The ground state's angular momentum in a quantum disc in a uniform field

The Hamiltonian H = (−i∇ − A)² − 16r² acts on the continuum disc r < 1, with ψ = 0 at r = 1. The field is B = 14, so A_φ = 7r. Which angular factor e^(imφ) has the lowest level E, and what is E?

Bounds are rounded outwards (lower ones down, upper ones up). Gaps come from the printed numbers.

The enclosed flux is Φ = 7r² quanta, and sector m has the potential (m − Φ)²/r² − 16r². Since 0 ≤ Φ ≤ 7, any m < 0 or m > 7 has a higher potential everywhere than the nearer of those two, and can't be lowest. Put x = r² and write the radial function as r^|m| f(x). For f > 0 obeying the boundary conditions, a sector's lowest level lies within the range of Hf/f (Barta). When its numerator and denominator are expanded in x^j(1 − x)^(n − j), with n the larger degree, Hf/f is a weighted mean of the ratios of their coefficients. Numerical solutions suggest separating the sectors at 10.9.

m = 1: Hf = −4x f″ − 8f′ − (14 − 33x)f.
  f = (1 − x)(72 − 149x + 172x² − 131x³ + 70x⁴ − 24x⁵ + 4x⁶), f′ = −221 + 642x − 909x² + 804x³ − 470x⁴ + 168x⁵ − 28x⁶,
  Hf/f = (760 − 1474x + 1283x² + 38x³ − 1495x⁴ + 1750x⁵ − 848x⁶ + 132x⁷)/(72 − 149x + 172x² − 131x³ + 70x⁴ − 24x⁵ + 4x⁶).
The ratios are 760/72 ≈ 10.56, 3846/355 ≈ 10.83, 8399/790 ≈ 10.63, 10943/1014 ≈ 10.79, 8607/806 ≈ 10.68, 4173/397 ≈ 10.51, 1210/112 ≈ 10.80, 146/14 ≈ 10.43, all below 10.9.

m = 0: Hf = −4x f″ − 4f′ + 33x f.
  f = (1 − x)(15 − 27x + 26x² − 13x³ + 3x⁴), f′ = −42 + 106x − 117x² + 64x³ − 15x⁴,
  Hf/f = (168 − 185x − 167x² + 558x³ − 429x⁴ + 99x⁵)/(15 − 27x + 26x² − 13x³ + 3x⁴).
The ratios are 168/15 ≈ 11.20, 655/48 ≈ 13.65, 773/68 ≈ 11.37, 627/53 ≈ 11.83, 286/22 ≈ 13.00, 44/4 ≈ 11.00, all above 10.9.

m = 2: Hf = −4x f″ − 12f′ − (28 − 33x)f.
  f = (1 − x)(70 − 157x + 186x² − 142x³ + 72x⁴ − 22x⁵ + 3x⁶), f′ = −227 + 686x − 984x² + 856x³ − 470x⁴ + 150x⁵ − 21x⁶,
  Hf/f = (764 − 1546x + 1039x² + 998x³ − 2658x⁴ + 2236x⁵ − 810x⁶ + 99x⁷)/(70 − 157x + 186x² − 142x³ + 72x⁴ − 22x⁵ + 3x⁶).
The ratios are 764/70 ≈ 10.91, 3802/333 ≈ 11.42, 7807/714 ≈ 10.93, 9743/883 ≈ 11.03, 7544/674 ≈ 11.19, 3494/317 ≈ 11.02, 947/85 ≈ 11.14, 122/10 ≈ 12.20, all above 10.9.

m = 3: Hf = −4x f″ − 16f′ − (42 − 33x)f.
  f = (1 − x)(19 − 44x + 49x² − 32x³ + 12x⁴ − 2x⁵), f′ = −63 + 186x − 243x² + 176x³ − 70x⁴ + 12x⁵,
  Hf/f = (210 − 237x − 390x² + 1153x³ − 1128x⁴ + 480x⁵ − 66x⁶)/(19 − 44x + 49x² − 32x³ + 12x⁴ − 2x⁵).
The ratios are 210/19 ≈ 11.05, 1023/70 ≈ 14.61, 1575/114 ≈ 13.82, 1423/104 ≈ 13.68, 771/55 ≈ 14.02, 198/16 ≈ 12.38, 22/2 ≈ 11.00, all above 10.9.

m = 4: Hf = −4x f″ − 20f′ − (56 − 33x)f.
  f = (1 − x)(26 − 62x + 64x² − 33x³ + 7x⁴), f′ = −88 + 252x − 291x² + 160x³ − 35x⁴,
  Hf/f = (304 + 42x − 1770x² + 2700x³ − 1481x⁴ + 231x⁵)/(26 − 62x + 64x² − 33x³ + 7x⁴).
The ratios are 304/26 ≈ 11.69, 1562/68 ≈ 22.97, 1438/76 ≈ 18.92, 682/47 ≈ 14.51, 297/15 ≈ 19.80, 26/2 ≈ 13.00, all above 10.9.

m = 5: Hf = −4x f″ − 24f′ − (70 − 33x)f.
  f = (1 − x)(17 − 41x + 41x² − 20x³ + 4x⁴), f′ = −58 + 164x − 183x² + 96x³ − 20x⁴,
  Hf/f = (202 + 231x − 1567x² + 1953x³ − 940x⁴ + 132x⁵)/(17 − 41x + 41x² − 20x³ + 4x⁴).
The ratios are 202/17 ≈ 11.88, 1241/44 ≈ 28.20, 1377/47 ≈ 29.30, 658/27 ≈ 24.37, 199/8 ≈ 24.88, 11/1 ≈ 11.00, all above 10.9.

m = 6: Hf = −4x f″ − 28f′ − (84 − 33x)f.
  f = (1 − x)(40 − 96x + 93x² − 43x³ + 8x⁴), f′ = −136 + 378x − 408x² + 204x³ − 40x⁴,
  Hf/f = (448 + 1096x − 4580x² + 4921x³ − 2091x⁴ + 264x⁵)/(40 − 96x + 93x² − 43x³ + 8x⁴).
The ratios are 448/40 ≈ 11.20, 3336/104 ≈ 32.08, 4284/109 ≈ 39.30, 2237/60 ≈ 37.28, 635/17 ≈ 37.35, 58/2 ≈ 29.00, all above 10.9.

m = 7: Hf = −4x f″ − 32f′ − (98 − 33x)f.
  f = (1 − x)(25 − 62x + 61x² − 28x³ + 5x⁴), f′ = −87 + 246x − 267x² + 132x³ − 25x⁴,
  Hf/f = (334 + 829x − 3416x² + 3557x³ − 1414x⁴ + 165x⁵)/(25 − 62x + 61x² − 28x³ + 5x⁴).
The ratios are 334/25 ≈ 13.36, 2499/63 ≈ 39.67, 3240/63 ≈ 51.43, 1623/33 ≈ 49.18, 438/9 ≈ 48.67, 55/1 ≈ 55.00, all above 10.9.

So the ground state has m = 1. Polynomials fitted to flatten Hf/f about the numerical energies, checked exactly, for it and for m = 2, which lies about 0.427 higher:
degree | E ≥ | E ≤ | m = 2 level ≥ | ≤ | E's gap/splitting | seconds
3 | 3 | 17 | −2 | 18 | 33 | 0.007
4 | 7.4 | 12.1 | 6.0 | 13.4 | 11 | 0.007
6 | 10.61 | 10.74 | 11.00 | 11.21 | 0.30 | 0.01
8 | 10.6837 | 10.6856 | 11.1104 | 11.1131 | 0.0044 | 0.02
11 | 10.68465383 | 10.68465474 | 11.1117415 | 11.1117431 | 2.1e-6 | 0.03

The candidate sectors' lowest levels are about 11.835 (m = 0), 10.685 (m = 1), 11.112 (m = 2), 13.447 (m = 3), 17.862 (m = 4), 24.445 (m = 5), 33.238 (m = 6) and 44.264 (m = 7). The commutator bound H ≥ B − 16r² gives only −2.

The lowest sector as B is scaled:
factor | m | lower | upper
0.3 | 0 | 3.0788 | 3.0789
0.55 | 0 | 5.5246 | 5.5247
0.85 | 1 | 8.8967 | 8.8968
1 | 1 | 10.6846 | 10.6847
1.1 | 2 | 11.9755 | 11.9756